# A lower bound from local energies: one O–O σ bond and two lone pairs of cyclic ozone

Cyclic ozone (O₃, SMILES O1OO1, with its heavy atoms numbered from the left). Bond lengths in Å: O1–O2 1.37. We keep 6 electrons in 4 atom-centred combinations of RHF/def2-SVP orbitals, and freeze the other 18. They are 1 = sp(O1→O2), 2 = sp(O2→O1), 3 = p(O1), 4 = p(O2). Only the Coulomb integrals (pp|qq) and the larger exchange integrals (pq|pq) are kept, and the mean field of the others is included in h.

H = Σ h_pq E_pq + ½ Σ (pq|rs) (E_pq E_rs − δ_qr E_ps), where E_pq = a†_p↑ a_q↑ + a†_p↓ a_q↓. It is defined by these rounded integrals, in units of 10 millihartree, with h_pq = h_qp and (pq|rs) = (qp|rs) = (rs|pq). Any others are zero.
h11 = −368, h22 = −368, h33 = −335, h44 = −335, h12 = −39, h34 = −10
(11|11) = 95, (11|22) = 51, (11|33) = 78, (11|44) = 41, (22|22) = 95, (22|33) = 41, (22|44) = 78, (33|33) = 83, (33|44) = 35, (44|44) = 83
(13|13) = 6, (24|24) = 6

Proved bounds are rounded outwards, and the gaps between them come from the printed numbers. Means, estimates and other approximate numbers below are rounded one at a time, so a list of them can miss its exact total in the last digit, and one that shows as zero may just be small. The bounds and gains that are used to compare choices come from unrounded coefficients, so a proof with rounded ones can differ from them. Choices that are combined are tuned again together, so their gains do not simply add.

The aim is to bound the lowest energy E with three up and three down electrons from below, using only a guess at the sizes of the ground state's amplitudes.

## A trial state

For an upper bound use a Gutzwiller state ψ. Start from the determinant with these molecular orbitals, given as unnormalized combinations of orbitals 1 to 4:
two electrons in each of (1, 1, 0, 0), (0, 0, 1, 0) and (0, 0, 0, 1)
Expand it in occupations of the original orbitals, and multiply each term by g_p for every doubly occupied p, with g = (0.75, 0.75, 1, 1).
Let z1 be the number of electrons in orbital 1 minus one, m1 its up electrons minus its down electrons, and so on. Summing exactly over the determinants of ψ gives, after rounding,
⟨z⟩ ≈ (0.00, 0.00, 1.00, 1.00)
⟨z²⟩ ≈ (0.36, 0.36, 1.00, 1.00)
The off-diagonal elements of h contribute −74.88 to its energy and the rest of H −1239.16, both rounded up, so E ≤ −1314.04.

## One square for each pair of determinants

Choose any positive number u_I for each determinant I. If H connects I and J by the element t, take the vector v = u_J |I⟩ ± u_I |J⟩, with the sign of t. The nonnegative operator |t| v v†/(u_I u_J) has that same element, and has |t| u_J/u_I and |t| u_I/u_J on its diagonal. Subtracting one of these for every such pair leaves a diagonal operator, with the values
e_I = H_II − Σ_J |H_IJ| u_J/u_I, summed over J ≠ I.
So E is at least the lowest of these local energies, which is Barta's inequality. The off-diagonal elements of H are the h_pq, for an electron that moves between p and q, and the exchange integrals (pq|pq), for two opposite spins that change places or a pair that moves. Measure the local energies from −1255, the lowest H_II, and write a determinant by what each orbital holds.

Taking every u = 1 gives Gershgorin's bound.

The lowest local energies are those of these determinants, and of any with the same sum:
|↑↓22⟩: 0 − 2·39 = −78
|2↑↓2⟩: 1 − 39 − 10 = −48
|0222⟩: 44 − 2·39 − 6 = −40
So E ≥ −1255 − 78 = −1333. The mean local energy, weighted by u², is about −29.25.
That mean is the energy of u itself when the signs are ignored, so no choice of u can give a bound above it.

## Improving the guess

Raising u for a determinant raises its own local energy and lowers its neighbours'. So u should grow where the local energy is lowest. Take u to be a product of factors g^f, like a Jastrow factor, where each f is a simple function of the occupations. These are the families to try:
- each orbital's charge: z1, z2, z3, z4
- Gutzwiller factors: z1², z2², z3², z4²
- spins across the strong hops: m1 m2
- charges across the strong hops: z1 z2
- both ends of a strong hop charged: z1² z2²
- other pairs of charges: z1 z3, z1 z4, z2 z3, z2 z4
- other coupled spins: m1 m3, m2 m4, m3 m4
A family is promising if it accounts for much of the variation in the local energy. So each round shows the share of its variance, weighted by u², that a least-squares fit gains from the family. But the bound depends only on the lowest local energies, so a family helps only if it tells those determinants from their neighbours. The last column is the lowest local energy with that family added, when all the g are tuned to make it highest (computed, not proved). We take the best by that column, for up to four rounds. After each choice we tune the g with a preference for values near 1, round them, and then adjust them in steps of 0.01 to raise the bound. That preference, as well as the rounding, can leave the bound below the value in the table.

## Round 1

| family | share of the variance | lowest local energy |
| --- | --- | --- |
| each orbital's charge | 62% | −78.0 |
| Gutzwiller factors | 50% | −61.3 |
| spins across the strong hops | 39% | −61.3 |
| charges across the strong hops | 34% | −62.6 |
| both ends of a strong hop charged | 29% | −61.3 |
| other pairs of charges | 15% | −78.0 |
| other coupled spins | 12% | −78.0 |

Take Gutzwiller factors. Tuning, rounding and adjusting the g gives
u = 0.88^(z1²) · 0.89^(z2²)

The lowest local energies are those of these determinants, and of any with the same sum, where the ratios are shown rounded:
|↑↓22⟩: 0 − 78·0.7832 ≈ −61.09
|2↑↓2⟩: 1 − 39·1.0114 − 10·1.0000 ≈ −48.44
|0222⟩: 44 − 78·1.2768 − 6·1.0000 ≈ −61.59
So E ≥ −1255 − 61.6 = −1316.6. The mean local energy, weighted by u², is about −32.16.

## Round 2

| family | share of the variance | lowest local energy |
| --- | --- | --- |
| each orbital's charge | 54% | −59.2 |
| spins across the strong hops | 1% | −61.3 |
| charges across the strong hops | 41% | −59.2 |
| both ends of a strong hop charged | 1% | −61.3 |
| other pairs of charges | 17% | −61.3 |
| other coupled spins | 17% | −61.3 |

Take each orbital's charge. Tuning, rounding and adjusting the g gives
u = 0.87^(z1²) · 0.87^(z2²) · 0.57^(z1) · 0.57^(z2) · 1.76^(z3) · 1.76^(z4)

The lowest local energies are those of these determinants, and of any with the same sum, where the ratios are shown rounded:
|↑↓22⟩: 0 − 78·0.7569 ≈ −59.04
|2↑↓2⟩: 1 − 49·1.00 ≈ −48.00
|0222⟩: 44 − 78·1.3212 − 6·0.1049 ≈ −59.68
So E ≥ −1255 − 59.69 = −1314.69. The mean local energy, weighted by u², is about −54.54.

## Round 3

| family | share of the variance | lowest local energy |
| --- | --- | --- |
| spins across the strong hops | 0% | −59.2 |
| charges across the strong hops | 0% | −59.2 |
| both ends of a strong hop charged | 0% | −59.2 |
| other pairs of charges | 27% | −59.2 |
| other coupled spins | 27% | −59.2 |

None of these beats the previous table's best by more than 2 millihartree, so stop.

## Where the slack is

The bound is about 0.65 below the upper bound. In ψ the squares account for 0.23 of that, and local energies above the lowest for 0.42. A perfect u would give about −1314.17 (computed, not proved), which is the lowest energy if every off-diagonal element of H is made negative. That is E itself, to these digits, so the fermions' signs cost nothing here.

## Result

So −1314.69 ≤ E ≤ −1314.04 is proved for this Hamiltonian. The window is 0.65 wide (about 6.5 millihartree). Diagonalizing in floating point gives E ≈ −1314.17, which isn't part of the proof.

# The same method for 9 electrons in 6 orbitals of the methylperoxyl radical with its C–H6 bond stretched to 2.80 Å

The methylperoxyl radical (CH₃O₂, SMILES CO[O], with its heavy atoms numbered from the left), with its C–H6 bond stretched from 1.09 to 2.80 Å. We keep 9 electrons in 6 atom-centred combinations of ROHF/6-31G orbitals of the doublet, and freeze the other 16. They are 1 = sp(O2), 2 = p(O2), 3 = p(O3), 4 = sp(C→H6), 5 = s(H6), 6 = p′(O3). Only the Coulomb integrals (pp|qq) and the larger exchange integrals (pq|pq) are kept, and the mean field of the others is included in h. Off-diagonal elements of h that are smaller than 20 millihartree are dropped.

H = Σ h_pq E_pq + ½ Σ (pq|rs) (E_pq E_rs − δ_qr E_ps), where E_pq = a†_p↑ a_q↑ + a†_p↓ a_q↓. It is defined by these rounded integrals, in units of 10 millihartree, with h_pq = h_qp and (pq|rs) = (qp|rs) = (rs|pq). Any others are zero.
h11 = −455, h22 = −427, h33 = −389, h44 = −258, h55 = −175, h66 = −391, h13 = 8, h14 = 6, h15 = −2, h24 = −8, h26 = −12, h45 = −5
(11|11) = 93, (11|22) = 75, (11|33) = 33, (11|44) = 29, (11|55) = 14, (11|66) = 33, (22|22) = 81, (22|33) = 35, (22|44) = 32, (22|55) = 15, (22|66) = 36, (33|33) = 81, (33|44) = 22, (33|55) = 15, (33|66) = 74, (44|44) = 61, (44|55) = 23, (44|66) = 22, (55|55) = 60, (55|66) = 14, (66|66) = 84
(12|12) = 11, (36|36) = 4

The aim is to bound the lowest energy E with five up and four down electrons from below, using only a guess at the sizes of the ground state's amplitudes.

## A trial state

For an upper bound use a Gutzwiller state ψ. Start from the determinant with these molecular orbitals, given as unnormalized combinations of orbitals 1 to 6:
two electrons in each of (20, 0, 0, −2, 1, 0), (0, 20, 0, 3, −2, 9), (0, 0, 1, 0, 0, 0) and (−1, 1, 0, 7, 20, 0)
one up electron in (0, −4, 0, −1, 1, 10)
Expand it in occupations of the original orbitals, and multiply each term by g_p for every doubly occupied p, with g = (1, 0.7, 1, 0.75, 0.1, 0.55).
Summing exactly over the determinants of ψ gives, after rounding,
⟨z⟩ ≈ (0.99, 0.85, 1.00, 0.03, 0.02, 0.11)
⟨z²⟩ ≈ (0.99, 0.85, 1.00, 0.11, 0.07, 0.11)
The off-diagonal elements of h contribute −16.978 to its energy and the rest of H −1958.085, both rounded up, so E ≤ −1975.06.

## One square for each pair of determinants

The off-diagonal elements of H are the h_pq, for an electron that moves between p and q, and the exchange integrals (pq|pq), for two opposite spins that change places or a pair that moves. Measure the local energies from −1966, the lowest H_II, and write a determinant by what each orbital holds.

Taking every u = 1 gives Gershgorin's bound.

The lowest local energies are those of these determinants, and of any with the same sum:
|222↑↓↑⟩: 0 − 12 − 2·5 − 8 − 6 − 2 = −38
|222↑↑↓⟩: 0 − 12 − 8 − 6 − 2 = −28
|22↑↑↓2⟩: 2 − 2·8 − 2·5 − 6 − 2 = −32
So E ≥ −1966 − 38 = −2004. The mean local energy, weighted by u², is about 52.77.

## Improving the guess

Take u to be a product of factors g^f, like a Jastrow factor, where each f is a simple function of the occupations. These are the families to try:
- each orbital's charge: z1, z2, z3, z4, z5, z6
- Gutzwiller factors: z1², z2², z3², z4², z5², z6²
- each orbital's spin: m1, m2, m3, m4, m5, m6
- spins across the strong hops: m1 m3, m1 m4, m2 m4, m2 m6, m4 m5
- charges across the strong hops: z1 z3, z1 z4, z2 z4, z2 z6, z4 z5
- both ends of a strong hop charged: z1² z3², z1² z4², z2² z4², z2² z6², z4² z5²
- other pairs of charges: z1 z2, z1 z6, z2 z3, z3 z4, z3 z6, z4 z6
- other coupled spins: m1 m2, m1 m5, m3 m6
The last column is the lowest local energy with that family added, when all the g are tuned to make it highest (computed, not proved).

## Round 1

| family | share of the variance | lowest local energy |
| --- | --- | --- |
| each orbital's charge | 75% | −22.5 |
| Gutzwiller factors | 54% | −16.0 |
| each orbital's spin | 5% | −33.5 |
| spins across the strong hops | 4% | −31.8 |
| charges across the strong hops | 59% | −25.2 |
| both ends of a strong hop charged | 39% | −24.6 |
| other pairs of charges | 57% | −23.8 |
| other coupled spins | 2% | −35.4 |

Take Gutzwiller factors. Tuning, rounding and adjusting the g gives
u = 3.2^(z1²) · 1.49^(z2²) · 0.79^(z3²) · 0.66^(z4²) · 0.7^(z5²) · 0.78^(z6²)

The lowest local energies are those of these determinants, and of any with the same sum, where the ratios are shown rounded:
|222↑↓↑⟩: 0 − 12·0.5235 − 10·0.4620 − 8·0.4430 − 6·0.2063 − 2·0.2188 ≈ −16.12
|2↑2↓↑2⟩: 29 − 12·1.9103 − 16·0.9834 − 10·0.4620 − 6·0.2063 − 2·0.2188 ≈ −15.95
|↑222↓↑⟩: 66 − 8·4.051 − 6·4.848 − 4·2.240 − 12·0.523 − 5·1.061 ≈ −16.04
So E ≥ −1966 − 16.13 = −1982.13. The mean local energy, weighted by u², is about 27.12.

## Round 2

| family | share of the variance | lowest local energy |
| --- | --- | --- |
| each orbital's charge | 38% | −13.6 |
| each orbital's spin | 0% | −15.8 |
| spins across the strong hops | 1% | −14.7 |
| charges across the strong hops | 35% | −12.3 |
| both ends of a strong hop charged | 0% | −12.4 |
| other pairs of charges | 30% | −13.6 |
| other coupled spins | 0% | −15.9 |

Take charges across the strong hops. Tuning, rounding and adjusting the g gives
u = 2.3^(z1²) · 1.16^(z2²) · 0.86^(z3²) · 0.46^(z4²) · 0.37^(z5²) · 0.52^(z6²) · 1.27^(z1 z3) · 0.85^(z1 z4) · 0.86^(z2 z4) · 0.75^(z2 z6) · 0.55^(z4 z5)

The lowest local energies are those of these determinants, and of any with the same sum, where the ratios are shown rounded:
|222↑↓↑⟩: 0 − 12·0.4483 − 8·0.3371 − 5·0.4233 − 5·0.2262 − 6·0.1354 − 2·0.1267 ≈ −12.39
|2↑↑2↓2⟩: 37 − 12·1.9185 − 8·2.2251 − 5·0.9463 − 8·0.4399 − 2·0.1041 ≈ −12.28
|2↑2202⟩: 61 − 10·3.802 − 12·1.918 − 8·1.224 − 4·0.599 ≈ −12.22
So E ≥ −1966 − 12.39 = −1978.39. The mean local energy, weighted by u², is about 0.92.

## Round 3

| family | share of the variance | lowest local energy |
| --- | --- | --- |
| each orbital's charge | 9% | −11.1 |
| each orbital's spin | 1% | −12.2 |
| spins across the strong hops | 2% | −11.8 |
| both ends of a strong hop charged | 5% | −10.5 |
| other pairs of charges | 18% | −10.7 |
| other coupled spins | 0% | −12.2 |

Take both ends of a strong hop charged. Tuning, rounding and adjusting the g gives
u = 1.94^(z1²) · 1.68^(z2²) · 0.92^(z3²) · 0.49^(z4²) · 0.24^(z5²) · 0.68^(z6²) · 1.39^(z1 z3) · 0.92^(z1 z4) · 0.85^(z2 z4) · 1.13^(z2 z6) · 0.53^(z4 z5) · 1.13^(z1² z3²) · 0.89^(z1² z4²) · 0.9^(z2² z4²) · 0.47^(z2² z6²) · 1.64^(z4² z5²)

The lowest local energies are those of these determinants, and of any with the same sum, where the ratios are shown rounded:
|2↑↑2↓2⟩: 37 − 12·1.890 − 8·2.224 − 8·0.579 − 5·0.598 − 2·0.131 ≈ −11.36
|22220↑⟩: 41 − 10·4.387 − 12·0.529 − 4·0.540 ≈ −11.38
|↑22↓2↑⟩: 77 − 6·4.7324 − 2·12.6965 − 8·2.1087 − 5·1.5619 − 12·0.4048 − 6·0.4971 − 8·0.2535 ≈ −11.33
So E ≥ −1966 − 11.38 = −1977.38. The mean local energy, weighted by u², is about −5.25.

## Round 4

| family | share of the variance | lowest local energy |
| --- | --- | --- |
| each orbital's charge | 5% | −10.4 |
| each orbital's spin | 1% | −10.5 |
| spins across the strong hops | 2% | −10.4 |
| other pairs of charges | 20% | −10.1 |
| other coupled spins | 1% | −10.5 |

Take other pairs of charges. Tuning, rounding and adjusting the g gives
u = 1.38^(z1²) · 1.29^(z2²) · 1.03^(z3²) · 0.5^(z4²) · 0.3^(z5²) · 0.59^(z6²) · 1.59^(z1 z3) · 0.88^(z1 z4) · 0.8^(z2 z4) · 0.95^(z2 z6) · 0.6^(z4 z5) · 1.36^(z1² z3²) · 0.83^(z1² z4²) · 0.96^(z2² z4²) · 0.54^(z2² z6²) · 1.42^(z4² z5²) · 1.36^(z1 z2) · 1.59^(z1 z6) · 1.18^(z3 z4) · 0.75^(z3 z6) · 1.04^(z4 z6)

The lowest local energies are those of these determinants, and of any with the same sum, where the ratios are shown rounded:
|222↑↓↑⟩: 0 − 12·0.4010 − 8·0.2456 − 5·0.3405 − 5·0.2350 − 6·0.1117 − 2·0.0739 ≈ −10.47
|2↑2↓↑2⟩: 29 − 12·2.494 − 8·0.415 − 8·0.290 − 5·0.318 − 5·0.273 − 6·0.129 − 2·0.063 ≈ −10.42
|2↑22↑↓⟩: 36 − 8·4.0711 − 12·0.4734 − 12·0.3644 − 5·0.6962 − 2·0.1173 ≈ −10.34
So E ≥ −1966 − 10.48 = −1976.48. The mean local energy, weighted by u², is about −6.63.

## Where the slack is

The bound is about 1.42 below the upper bound. In ψ the squares account for 0.72 of that, and local energies above the lowest for 0.70. A perfect u would make all the local energies equal, and give about −1975.24 (computed, not proved), which is the lowest energy if every off-diagonal element of H is made negative. The rest of the way to E is the price of ignoring the signs, which can't all be favourable around every loop of moves.

## Result

So −1976.48 ≤ E ≤ −1975.06 is proved for this Hamiltonian. The window is 1.42 wide (about 14 millihartree). Diagonalizing in floating point gives E ≈ −1975.23, which isn't part of the proof.